FH₃¹¹⁺ as a rhombus: a two-sided bound from Temple's inequality, with the next level bounded by Sturmians

An electron moves around these fixed nuclei, with positions (x, y, z) in bohr:
  1: charge 9 at (0.001, 0, 0)
  2: charge 1 at (−0.487, 0, 0)
  3: charge 1 at (−0.243, 0.14, 0)
  4: charge 1 at (−0.243, −0.14, 0)
E is the ground-state energy. In atomic units, without the constant repulsion between the nuclei, H = −∇²/2 + V, where V is the sum over the nuclei of −(charge)/(distance from the nucleus). Write Δ for ∇².
A variational calculation with many Gaussians gives E ≈ −49.678 (computed). It guides the search, but the proof does not rely on it. The task is to bound E from both sides, without a basis set. Proved bounds are rounded outwards at each step, and the window comes from the printed bounds.

Let E₁ be the next level among states that are even in y and z, as the lowest one is. On these states (H − E)(H − E₁) ≥ 0, as no level lies between. For a trial state with mean ⟨H⟩ < E₁ and variance σ² = ⟨H²⟩ − ⟨H⟩², that gives
  ⟨H⟩ − σ²/(E₁ − ⟨H⟩) ≤ E ≤ ⟨H⟩ (Temple's inequality).
E₁ may be replaced by a proved lower bound that is still above ⟨H⟩, but not by a variational estimate, which is too high. So first bound E₁ from below.

Let T = (k² − ∇²)/2. By the Birman–Schwinger principle, H has as many levels below −k²/2 as −kT⁻¹V has eigenvalues above k. For one nucleus of charge Z, that operator's eigenvalues are Z/n, and its eigenfunctions are the Sturmians of shell n, which are hydrogen-like orbitals that all have the exponent k. Keep the shells n ≤ N on each nucleus, and raise its other eigenvalues to Z/(N + 1). In the inner product ⟨f|T|g⟩, that gives
  −kT⁻¹V ≤ C + F,
where the number C is the sum of Z/(N + 1) over the nuclei, and F is the sum of Z(1/n − 1/(N + 1)) times the projection on each shell that is kept. F has finite rank, so its eigenvalues are those of a small matrix of the Sturmians' overlaps. These are polynomials times exponentials, such as (1 + kR) exp(−kR) for two 1s Sturmians a distance R apart. If C plus F's second largest eigenvalue on these states is at most k, then E₁ ≥ −k²/2. Each step tries one more shell on each group of nuclei, up to N = 3, and keeps the best if it gains enough. Here are the smallest such k, rounded up, as shells are added, where N is listed for the groups of nuclei {1}, {2} and {3, 4}:
  N | size of the matrix | C | k | F's two largest eigenvalues | −k²/2, rounded down
  1, 1, 1 | 3 | 6.000 | 6.74 | 4.735, 0.737 | −23
  2, 1, 1 | 5 | 4.500 | 6.52 | 6.253, 2.011 | −22 (kept)
  1, 2, 1 | 5 | 5.833 | 6.7 | 4.787, 0.867 | −23
  1, 1, 2 | 6 | 5.667 | 6.66 | 4.970, 0.984 | −23
One more step, not shown, raises the bound by less than 5% of its distance from the computed E, so it is not kept. At k = 6.52, the condition was verified in interval arithmetic, which proves E₁ ≥ −22.

Terms that are alike share a coefficient, and are written as sums:
  Σ is over all the nuclei
  Σ_A is over nucleus 1
  Σ_B is over nucleus 2
  Σ_K is over the pairs (1, 3) and (1, 4), 0.28 apart
  Σ_L is over the pairs (2, 3) and (2, 4), 0.28 apart
  Σ_M is over the pair (3, 4), 0.28 apart
  Σ_T is over the triple (1, 3, 4)
Inside a sum, a, b and d are the electron's distances from the first, second and third nucleus. So |∇a| = 1 and Δa = 2/a, and c = ∇a·∇b is the cosine of the angle between the directions to the two nuclei. Also r² = x² + y² + z².

Now take ψ = P, with P a combination of Slater-like functions, so that Hψ = VP − ΔP/2. The variance is the mean square of Hψ/ψ − ⟨H⟩, the deviation of the local energy. The tables of regions show where that is large, but do not steer the search. Each round scans a fixed list of functions, with exponents and constants sized from the variational calculation, skipping any that are nearly combinations of those in use. Of the candidates that do not raise ⟨H⟩ too far, it keeps the one that gives the least σ². The others shown are sampled afterwards, favouring a low σ² or ⟨H⟩ but leaving out near-ties with the one kept. These rounds are only computed, and the last state is then treated rigorously.

Using the computed E, draw an exponent at random near 0.9√(−2E), and round it. Start with equal orbitals on all the nuclei, P = Σ(exp(−9.5a)).
Then ⟨H⟩ ≈ −27.7 and σ² ≈ 2700. Temple's correction is about 2700/5.7 ≈ 470.

Round 1. The variance comes from these regions:
  region | probability | share of σ² | mean deviation there
  within 0.1 of nucleus 1 | 6% | 5% | −45
  within 0.1 of nucleus 2 | 6% | 31% | 80
  within 0.1 of nucleus 3 or 4 | 14% | 53% | 50
  in between | 69% | 10% | −12
  over 0.3 from every nucleus | 5% | 1% | −19
Some of the candidates have these Laplacians:
  f = Σ_B(exp(−15a)), Δf = Σ_B((225 − 30/a) exp(−15a)).
  f = Σ_K(exp(−9.5a)/(0.5 + b)), Δf = Σ_K((−19/(a(0.5 + b)) + 90.25/(0.5 + b) − 2/(b(0.5 + b)²) + 19c/(0.5 + b)² + 2/(0.5 + b)³) exp(−9.5a)).
  f = Σ_L((a² − b²) exp(−30a)), Δf = Σ_L((−180a + 60b²/a + 900a² − 900b² + 120bc) exp(−30a)).
  f = Σ_A(exp(−9.5a)), Δf = Σ_A((90.25 − 19/a) exp(−9.5a)).
With the coefficients that minimize σ² for each of the 90 candidates, the results include:
  function | its coefficient | ⟨H⟩ | σ²
  Σ_B(exp(−15a)) | −0.62 | −30.63 | 2070
  Σ_K(exp(−9.5a)/(0.5 + b)) | 37 | −49.26 | 54.0
  Σ_L((a² − b²) exp(−30a)) | 2.5 | −28.66 | 2120
  Σ_A(exp(−9.5a)) | 74 | −49.51 | 25.4
Keep Σ_A(exp(−9.5a)). Rounded, P = Σ(exp(−9.5a)) + 70 Σ_A(exp(−9.5a)).
Then ⟨H⟩ ≈ −49.51 and σ² ≈ 25. Temple's correction is about 25/28 ≈ 0.89.

Round 2. The variance comes from these regions:
  region | probability | share of σ² | mean deviation there
  within 0.1 of nucleus 1 | 29% | 68% | 4
  within 0.1 of nucleus 2 | under 0.5% | 5% | 33
  within 0.1 of nucleus 3 or 4 | 2% | 4% | −6
  in between | 64% | 23% | −1.6
  over 0.3 from every nucleus | 5% | under 0.5% | 0.2
Some of the candidates have these Laplacians:
  f = Σ_L(ab exp(−15a − 15b)), Δf = Σ_L((2a/b + 2b/a − 30a(2 + c) − 30b(2 + c) + 2c + 450ab(1 + c)) exp(−15a − 15b)).
  f = Σ_M(exp(−7.5a − 7.5b)), Δf = Σ_M((−15/a − 15/b + 112.5(1 + c)) exp(−7.5a − 7.5b)).
  f = exp(−9.5√(0.05 + r²)), Δf = (90.25r²/(0.05 + r²) + 9.5r²/((0.05 + r²)√(0.05 + r²)) − 28.5/√(0.05 + r²)) exp(−9.5√(0.05 + r²)).
  f = y² exp(−15√(0.02 + r²)), Δf = (2 + 225r²y²/(0.02 + r²) + 15r²y²/((0.02 + r²)√(0.02 + r²)) − 105y²/√(0.02 + r²)) exp(−15√(0.02 + r²)).
With the coefficients that minimize σ² for each of the 89 candidates, the results include:
  function | its coefficient | ⟨H⟩ | σ²
  Σ_T(exp(−3.2a − 3.2b − 3.2d)) | −86 | −49.658 | 4.55
  Σ_L(ab exp(−15a − 15b)) | 560 | −49.517 | 25.0
  Σ_M(exp(−7.5a − 7.5b)) | 19 | −49.540 | 23.1
  exp(−9.5√(0.05 + r²)) | 35 | −49.561 | 6.41
  y² exp(−15√(0.02 + r²)) | 500 | −49.518 | 23.9
Keep Σ_T(exp(−3.2a − 3.2b − 3.2d)). Rounded, P = Σ(exp(−9.5a)) − 300 Σ_A(exp(−9.5a)) − 90 Σ_T(exp(−3.2a − 3.2b − 3.2d)).
Then ⟨H⟩ ≈ −49.65 and σ² ≈ 4.6. Temple's correction is about 4.6/28 ≈ 0.16.

Round 3. The variance comes from these regions:
  region | probability | share of σ² | mean deviation there
  within 0.1 of nucleus 1 | 27% | 42% | 0.3
  within 0.1 of nucleus 2 | under 0.5% | 5% | −16
  within 0.1 of nucleus 3 or 4 | 2% | 19% | 5
  in between | 66% | 33% | −0.3
  over 0.3 from every nucleus | 5% | 1% | 0.5
Some of the candidates have these Laplacians:
  f = Σ_L((a² − b²) exp(−15a)), Δf = Σ_L((−90a + 30b²/a + 225a² − 225b² + 60bc) exp(−15a)).
  f = Σ_L(exp(−4.75a − 4.75b)), Δf = Σ_L((−9.5/a − 9.5/b + 45.125(1 + c)) exp(−4.75a − 4.75b)).
  f = Σ_L(exp(−9.5b)/(0.2 + a)), Δf = Σ_L((−19/(b(0.2 + a)) + 90.25/(0.2 + a) − 2/(a(0.2 + a)²) + 19c/(0.2 + a)² + 2/(0.2 + a)³) exp(−9.5b)).
  f = exp(−15√(0.05 + r²)), Δf = (225r²/(0.05 + r²) + 15r²/((0.05 + r²)√(0.05 + r²)) − 45/√(0.05 + r²)) exp(−15√(0.05 + r²)).
  f = y² exp(−15√(0.05 + r²)), Δf = (2 + 225r²y²/(0.05 + r²) + 15r²y²/((0.05 + r²)√(0.05 + r²)) − 105y²/√(0.05 + r²)) exp(−15√(0.05 + r²)).
  f = exp(−9.5√(0.02 + r²)), Δf = (90.25r²/(0.02 + r²) + 9.5r²/((0.02 + r²)√(0.02 + r²)) − 28.5/√(0.02 + r²)) exp(−9.5√(0.02 + r²)).
  f = Σ_K((a² − b²) exp(−15a)), Δf = Σ_K((−90a + 30b²/a + 225a² − 225b² + 60bc) exp(−15a)).
With the coefficients that minimize σ² for each of the 88 candidates, the results include:
  function | its coefficient | ⟨H⟩ | σ²
  Σ_L((a² − b²) exp(−15a)) | 6.2 | −49.659 | 4.13
  Σ_L(exp(−4.75a − 4.75b)) | no gain (meaning under about 1%)
  Σ_L(exp(−9.5b)/(0.2 + a)) | −1.2 | −49.659 | 3.76
  exp(−15√(0.05 + r²)) | 1500 | −49.667 | 1.13
  y² exp(−15√(0.05 + r²)) | −1800 | −49.660 | 4.36
  exp(−9.5√(0.02 + r²)) | 140 | −49.665 | 1.06
  Σ_K((a² − b²) exp(−15a)) | 290 | −49.672 | 1.11
Keep exp(−9.5√(0.02 + r²)). Rounded, P = Σ(exp(−9.5a)) + 1200 Σ_A(exp(−9.5a)) + 230 Σ_T(exp(−3.2a − 3.2b − 3.2d)) + 140 exp(−9.5√(0.02 + r²)).
Then ⟨H⟩ ≈ −49.664 and σ² ≈ 1.1. Temple's correction is about 1.1/28 ≈ 0.039.
One more round finds a smaller σ², but it is below the search's preset floor on σ², so that state is not kept, and the search stops.

For the last state kept, integration with interval arithmetic on boxes, with separate bounds at the nuclei and far away, gives −49.6673 ≤ ⟨H⟩ ≤ −49.6610 and σ² ≤ 1.09. Temple's correction is at most 1.09/27.6 ≤ 0.0395, which proves −49.7068 ≤ E ≤ −49.6610, a window of 0.046.